Weighted cluster bounds for the Hubbard model on the Lieb lattice at n = 1/3

Spin-½ electrons move on an infinite two-dimensional lattice with sites A, B and C in each cell. Each cell's bonds, with the far end's cell offset in brackets, are A–B, A–C, B–A(1,0), C–A(0,1). Coordination numbers are 4 for A, and 2 for B and C.

  H = −Σ_bonds t T_ij + Σ_sites U d_i,

with T_ij = Σ_σ (c†_iσ c_jσ + h.c.), n_i = n_i↑ + n_i↓ and d_i = n_i↑ n_i↓. Here t = 1 and U = 16. There are n = 1/3 electrons per site, or 1 per cell, and e is the ground-state energy per site. How well do clusters of 2 to 8 sites, and stars, bound e from below?

Bounds are rounded outwards (lower ones down, upper ones up), and levels are rounded down unless marked “about”. Unless stated otherwise, gaps and percentages come from the printed numbers.

Single bonds. Sharing each site's terms equally among its bonds writes H − μ Σ n_i, with μ = −2.8, as a sum of two-site operators h.
  4 per cell (1 = A, 2 = B): h = −T_12 + 4 d_1 + 8 d_2 + 0.7 n_1 + 1.4 n_2. Its covalent and two ionic singlets form [[2.1, −√2, −√2], [−√2, 5.4, 0], [−√2, 0, 10.8]]. With N = 0 to 4 electrons the lowest levels are 0, 1.05 − 0.05√449 ≥ −0.0095, 1.3888, 9.15 − 0.05√2609 ≥ 6.5960 and 16.2.
A cell has ⟨Σ n_i⟩ = 1, so e ≥ [4 × (−0.0095) − 2.8]/3 = −0.9460.

Stars. Give each site its own terms, with μ = −1, and half of each of its bonds. Its neighbours then enter through a single orbital 2, with hopping ½√(Σt²).
  A: Σt² = 4 × 1², so h = −T_12 + 16 d_1 + n_1, with lowest levels 0, 0.5 − 0.5√5 ≥ −0.6181, −1.0359, 9.5 − 0.5√293 ≥ 0.9413 and 18 for N = 0 to 4.
  B and C: Σt² = 2 × 1², so h = −√0.5 T_12 + 16 d_1 + n_1, with lowest levels 0, 0.5 − 0.5√3 ≥ −0.3661, −0.6332, 9.5 − 0.5√291 ≥ 0.9706 and 18 for N = 0 to 4.
So e ≥ [−1.0359 + 2 × (−0.6332) − 1]/3 ≥ −1.1008.

Upper bounds come from trial states. Uncorrelated sites, filled at random so as to minimize just the on-site terms, have energy 0. A Hartree–Fock state (local spins up to 0.25, a net spin of 0.17 per site) gives e ≤ −0.6387. Separate strips holding 15/16 of the bonds, in matrix-product states of bond dimension 120, give e ≤ −0.6376. A gap is the distance from a lower bound to −0.6387, relative to the energy 0.6387 gained over the uncorrelated sites.

Anderson's clusters. Averaging a ground state over the lattice's symmetries keeps its energy and gives equivalent terms equal means. The equivalent sites are B ~ C. So if a cluster operator h has the same total coefficient, for each type of term, as one cell of H − μ Σ n_i, then 3e − μ = ⟨h⟩, which is at least the lowest level λ of h over all sectors of particle number and Sᶻ. Each bound has its own best μ, and a cluster's means refer to a mixture of the lowest states of h with the right density. The table gives the lower bound on e when each total is shared equally, and when the shares are optimized. Sites are named by position, so B10 is site B of cell (1,0).
row | sites | shape | bonds | largest sector | equal weights | optimized | gap | seconds
(a) | A00 B00 C00 | path | 2 | 9 | −0.9429 | −0.9429 | 48% | <0.1
(b) | A00 B00 A10 | path | 2 | 9 | −0.8889 | −0.8889 | 39% | <0.1
(c) | B01 C10 A11 B11 | star | 3 | 36 | −0.8358 | −0.8358 | 31% | <0.1
(d) | A00 B00 C00 A01 | path | 3 | 36 | −0.8627 | −0.8270 | 29% | <0.1
(e) | B01 C10 A11 B11 C11 | star | 4 | 100 | −0.7967 | −0.7967 | 25% | <0.1
(f) | A01 B01 C10 A11 B11 C11 | tree | 5 | 400 | −0.8652 | −0.7952 | 25% | 0.3
(g) | B00 B01 A10 B10 C10 A11 B11 | tree | 6 | 1225 | −0.8141 | −0.7849 | 23% | 0.8
(h) | A01 B01 A10 C10 A11 B11 C11 | tree | 6 | 1225 | −0.8353 | −0.7645 | 20% | 1
(i) | A00 B00 C00 A01 B01 A10 C10 A11 | 8-ring | 8 | 4900 | −0.7640 | −0.7640 | 20% | 2
(j) | A01 B01 A10 C10 A11 B11 C11 A12 | tree | 7 | 4900 | −0.8090 | −0.7446 | 17% | 7
With equal weights (f), (g), (h) and (j) each lose to some smaller cluster. At equal size, optimized (j) beats (i) despite having fewer bonds.

Number the sites as listed, from 1. Row (d) has bonds 12 13 34. Its optimized weights, at μ = −1.62, round to
  h = −0.89 T_12 − 1.74 T_13 − 1.37 T_34 + 10.7 d_1 + 5.3 d_4 + 6.78 d_2 + 25.22 d_3 + 1.1 n_1 + 0.52 n_4 + 0.62 n_2 + 2.62 n_3.
With 0, 1, 2, … electrons the lowest levels are about 0.00, −0.861, −0.860, 0.18, 3.09, 9.55, 16.99, 29.61, 57.72. The proved minimum gives e ≥ [−0.8613 − 1.62]/3 = −0.8271. A separate certificate, not shown, has less rounded coefficients, and its own minimum over all particle numbers gives −0.8270.

Row (f) has bonds 12 24 34 45 46. Its optimized weights, at μ = −1.52, round to
  h = −0.17 T_12 − 1.09 T_24 − 2.74(T_34 + T_45 + T_46)/3 − 0.17 d_1 + 16.17 d_4 + 10.07 d_2 + 21.93(d_3 + d_5 + d_6)/3 + 0.11 n_1 + 1.41 n_4 + n_2 + 2.04(n_3 + n_5 + n_6)/3.
The levels are about 0.00, −0.862, −0.866, −0.868, −0.77, 0.14, 1.18, 3.62, 11.43, 19.27, 27.77, 39.12, 57.12. The proved minimum gives e ≥ [−0.8676 − 1.52]/3 ≥ −0.7959. A separate certificate with less rounded coefficients gives −0.7952.

Row (h) has bonds 12 25 34 45 56 57. In its certificate, at μ = −1.17, h is the sum over rows of the coefficient times the average of the operators.
operators | equal share | mean at equal shares (uncertified) | optimized coefficient, rounded
T_ij, total −4:
  T_12, T_34 | 1/3 | 0.67 | −1.01
  T_25, T_45 | 1/3 | 0.70 | −2.02
  T_56, T_57 | 1/3 | 0.63 | −0.97
d_i on A, total 16:
  d_1, d_3 | 2/3 | 0.0004 | 2.6
  d_5 | 1/3 | 0.02 | 13.4
d_i on B and C, total 32:
  d_2, d_4 | 1/2 | 0.002 | 23.08
  d_6, d_7 | 1/2 | 0.0004 | 8.92
n_i on A, total 1.17:
  n_1, n_3 | 2/3 | 0.32 | 0.25
  n_5 | 1/3 | 0.58 | 0.92
n_i on B and C, total 2.34:
  n_2, n_4 | 1/2 | 0.40 | 2.05
  n_6, n_7 | 1/2 | 0.19 | 0.29
The levels are about 0.00, −0.84, −1.123, −1.124, −0.98, −0.61, 0.08, 1.39, 3.25, 5.69, 10.26, 14.99, 26.91, 39.86, 55.02. The proved minimum gives e ≥ [−1.1239 − 1.17]/3 ≥ −0.7647. A separate certificate with less rounded coefficients gives −0.7645. Equal weights let ⟨n_5⟩ exceed ⟨n_1⟩ by 0.26, and the optimum brings both to about 0.45.

Reweighting (h) gains 0.0708, or 36% of its gap at equal weights. By the unrounded bounds of separate runs, reweighting only n_i gives 60% of that gain, only d_i gives 36% and only T_ij gives 3%. Reweighting all but n_i gives 45%, all but d_i gives 77% and all but T_ij gives 79%.

The gap 0.1258 of (h) splits among the terms of H by the difference of their uncertified means:
term | coefficient per site | mean in the bound | in the best trial state | part of the gap
T_ij | −4/3 | 0.5966 | 0.4790 | 0.157
d_i on A | 16/3 | 0.0038 | 0.0000 | −0.020
d_i on B and C | 32/3 | 0.0010 | 0.0000 | −0.011

Result: −0.7446 ≤ e ≤ −0.6387, a gap of 17%. The lower bound comes from row (j), by a separate certificate that is not shown.